Quantum bond vibrations in a C₁₃H₉ skeleton with one four-membered ring, one six-membered ring and one seven-membered ring

In a Su–Schrieffer–Heeger model without Coulomb terms, 13 π electrons in all, each of spin ½, move on 13 carbon atoms, bonded along 1–2–3–4–5–6–7–8–1, 2–7, 5–13–12–11–10–9–6. The one-electron matrix h has −t on each of the 15 bonds, and each t is the coordinate of its own untruncated oscillator, with the potential (t − 1)²/κ and the quantum ω. In units of an unstrained bond's hopping, κ = 0.6 and ω = 0.05. Enclose the ground energy E, counted from the free oscillators' zero-point energy.

Bounds are rounded outwards (lower ones down, upper ones up), and both terms of a bond's energy are rounded so as to lower it. The tables' gaps come from the printed numbers.

At t = 1, det(x + h) = x(x¹² − 15x¹⁰ + 82x⁸ − 204x⁶ − 2x⁵ + 231x⁴ + 12x³ − 100x² − 14x + 8). The occupied Hückel levels are −2.467, −1.945, −1.525, −1.315, −1.037, −0.235, 0, the last singly, which before rounding give −17.047. A Lewis structure that doubles 1–8, 3–4, 5–13, 6–7, 9–10, 11–12, at t = 1.6, gives E ≤ −6·2.6 = −15.6.

At any geometry the electrons' energy is at least −tr|X|, with X = h − μ, and tr|X| ≤ tr(A + XA⁻¹X)/2 for every matrix A > 0. That is quadratic in the t's, so H lies above a set of softened harmonic oscillators. For μ = 0 and a diagonal A, each atom adds −A/2. A bond gains −ct², with c the mean of 1/A on its two atoms, and its ground energy is −c/(1 − κc) + (ω/2)(√(1 − κc) − 1).
A = 2.1, as in McClelland's bound, gives E ≥ −13·1.05 − 15(0.6667 + 0.0039) = −23.709. Better, take A = 2 on the nine atoms with two bonds and 2.4 on the four atoms with three bonds:
six bonds of type 2–2: c = 1/2, 1 − κc = 7/10, energy −0.7143 − 0.0041
six bonds of type 2–3: c = 11/24, 1 − κc = 29/40, energy −0.6322 − 0.0038
three bonds of type 3–3: c = 5/12, 1 − κc = 3/4, energy −0.5556 − 0.0034
So E ≥ −(9·2 + 4·2.4)/2 − 6·0.7184 − 6·0.636 − 3·0.559 = −23.6034.

From above, relaxing the bonds to t = 1 + κp, with p the bond order, moves the levels to −3.25, −2.60, −2.09, −1.77, −1.44, −0.54, 0.10, at an elastic cost of 3.135. From the unrounded levels, that determinant gives E ≤ −20.138, and mixing in states with one phonon and one electron–hole pair gives E ≤ −20.166 (30 ms). The tables give upper minus lower bound relative to the upper bound's gain over Hückel, here 3.119. The choice A = |X|, with μ at the Fermi level, makes the inequality exact at one geometry, but here μ lies on the half-filled level, so |X| is singular. The first two rows are worked above, and the last bound is a separate certificate with a full matrix A.
A | E ≥ | gap
a number | −23.709 | 114%
by number of bonds | −23.6034 | 110%
optimized (0.3 s) | −20.405 | 7.7%

The optimized A leaves frequencies of 0.08, 0.38, 0.46, 0.53, 0.55, 0.58, 0.61, 0.63, 0.74, 0.77, 0.80, 0.82, 0.83, 0.85, 0.87 times ω. Against the determinant it loses 0.267, 48% of that in the potential's minimum and 52% in zero-point energy, while the phonon admixture gains 0.028. Uncertified:
bonds | relaxed t | mean t in the lower bound
1–2 | 1.14 | 1.17
1–8 | 1.52 | 1.48
2–3 | 1.43 | 1.41
2–7 | 1.29 | 1.27
3–4 | 1.36 | 1.38
4–5 | 1.38 | 1.37
5–6 | 1.26 | 1.26
5–13 | 1.31 | 1.32
6–7 | 1.40 | 1.38
6–9 | 1.29 | 1.30
7–8 | 1.15 | 1.18
9–10 | 1.43 | 1.42
10–11 | 1.35 | 1.36
11–12 | 1.38 | 1.38
12–13 | 1.41 | 1.40

one change | range of relaxed t | E ≥, optimized A | E ≤ | gap
ω = 0.03 | as above | −20.350 | −20.155 | 6.3%
ω = 0.3 | as above | −20.996 | −20.277 | 22%
ω = 0.5 | as above | −21.398 | −20.348 | 32%
ω = 1 | as above | −22.289 | −20.485 | 52%
κ = 0.1 | 1.03 to 1.08 | −17.632 | −17.562 | 14%
κ = 0.2 | 1.06 to 1.16 | −18.187 | −18.079 | 10%
κ = 0.3 | 1.08 to 1.25 | −18.739 | −18.598 | 9.1%
κ = 1.2 | 1.21 to 2.11 | −23.821 | −23.354 | 7.4%
κ = 1.5 | 1.23 to 2.42 | −25.576 | −24.970 | 7.6%